Nucleation of superconductivity at a surface in a reversing magnetic field

The linearized Ginzburg–Landau operator H = −∂²/∂x² + (−i∂/∂y − A(x))² acts in the continuum half-plane, with ∂ψ/∂x = 0 at x = 0. The field B = A′ is −1 for 0 < x < 2 and 1 for x > 2, and A(0) = 0. Enclose E, the bottom of the spectrum.

Bounds are rounded outwards (lower ones down, upper ones up), and the least values of G and the parabolas' minima are rounded down. Gaps come from the printed numbers.

Here A = −x and x − 4 in turn. For ψ = e^(iky)f(x), the potential for f is (A − k)², with lowest level E(k).

From above, take f = 63 + 4x − 4x² on 0 < x < 4.5, and 0 elsewhere.
x | ∫f² | ∫f′² | ∫Af² | ∫A²f²
0 to 2 | 114286/15 | 224/3 | −109438/15 | 989944/105
2 to 4.5 | 18875/6 | 3880/3 | −32625/8 | 342375/56
The best k is ⟨A⟩ ≈ −1.0566, with energy 0.1271 + 1.4438 − 1.1164, so E ≤ 0.455.

At k = −1, for any continuous F, expanding ∫(f′ + Ff)² ≥ 0 bounds E(k) by the least of G = F′ − F² + (A + 1)².
x | F | G | least
0 to 0.25 | −0.24x | 0.76 − 2x + 0.9424x² | 0.318
0.25 to 0.5 | −0.08 + 0.08x | 1.0736 − 1.9872x + 0.9936x² | 0.328
0.5 to 0.75 | −0.16 + 0.24x | 1.2144 − 1.9232x + 0.9424x² | 0.302
0.75 to 1 | −0.22 + 0.32x | 1.2716 − 1.8592x + 0.8976x² | 0.310
1 to 1.25 | −0.22 + 0.32x | 1.2716 − 1.8592x + 0.8976x² | 0.308
1.25 to 1.5 | −0.17 + 0.28x | 1.2511 − 1.9048x + 0.9216x² | 0.310
1.5 to 1.75 | 0.07 + 0.12x | 1.1151 − 2.0168x + 0.9856x² | 0.307
1.75 to 2 | 0.56 − 0.16x | 0.5264 − 1.8208x + 0.9744x² | 0.324
2 to 2.25 | 0.72 − 0.24x | 8.2416 − 5.6544x + 0.9424x² | 0.290
2.25 to 2.5 | 0.08x | 9.08 − 6x + 0.9936x² | 0.290
2.5 to 2.75 | −0.6 + 0.32x | 8.96 − 5.616x + 0.8976x² | 0.304
2.75 to 3 | −1.04 + 0.48x | 8.3984 − 5.0016x + 0.7696x² | 0.320
3 to 3.25 | −1.16 + 0.52x | 8.1744 − 4.7936x + 0.7296x² | 0.301
3.25 to 3.5 | −1.16 + 0.52x | 8.1744 − 4.7936x + 0.7296x² | 0.300
above 3.5 | −2.49 + 0.9x | 3.6999 − 1.518x + 0.19x² | 0.667
The boundary term has the right sign, as F(0) = 0 ≥ 0, so E(−1) ≥ 0.290, against an uncertified estimate of 0.428.

Outside −4.5 ≤ k ≤ 2.5, |A − k| ≥ 2.5 for 0 ≤ x ≤ 2. Any zero of A − k then has 2.5 magnetic lengths of uniform field on each side. Cut out with Neumann ends, that oscillator starts above 0.98|B|, and the potential is higher everywhere else, so E(k) ≥ 0.98. In between, E(k) − k² is a minimum of functions linear in k, so it's concave and lies above its chords. Fine step potentials bound E(k) at each node:
k | E(k) ≥ | parabola below E back to the last node (rounded) | its minimum
−4.5 | 9.463 | – | –
−1.7 | 0.660 | k² + 3.0561k + 2.9653 | 0.660 at −1.7
−1.2 | 0.440 | k² + 2.4600k + 1.9520 | 0.439 at −1.23
−1.07 | 0.428 | k² + 2.1777k + 1.6132 | 0.427 at −1.09
−1 | 0.427 | k² + 2.0557k + 1.4827 | 0.426 at −1.028
−0.8 | 0.450 | k² + 1.9150k + 1.3420 | 0.425 at −0.96
0 | 0.932 | k² + 1.4025k + 0.9320 | 0.440 at −0.70
1.2 | 0.999 | k² − 1.1442k + 0.9320 | 0.604 at 0.57
2.5 | 0.999 | k² − 3.7000k + 3.9990 | 0.576 at 1.85
The weakest stretch, −1 to −0.8, gives E ≥ 0.425.

Finite elements at k = −1.03 give E ≤ 0.427651. Adding nodes where the bound is weakest, with each E(k) bounded to five places:
nodes | weakest k | lower | gap/max abs(B) | seconds
2 | −0.40 | −7.4 | 7.8 | 0.5
4 | 1.24 | −0.6 | 1.0 | 0.9
7 | −1.18 | 0.394 | 0.034 | 1
11 | −1.04 | 0.42746 | 1.9e-4 | 2
13 | −1.03 | 0.427581 | 7.0e-5 | 2
With 13 nodes, the parabolas stay above the unrounded upper bound outside [−1.07, −1], so any minimizing k lies there.

At k = −1.03, ⟨x⟩ ≈ 1.49, ⟨(A − k)²⟩ ≈ 0.326 and E″ ≈ 0.89, and the regions hold 0.7072 and 0.2928 of the state (uncertified). The band dips at least 0.572 below the bulk Landau level 1.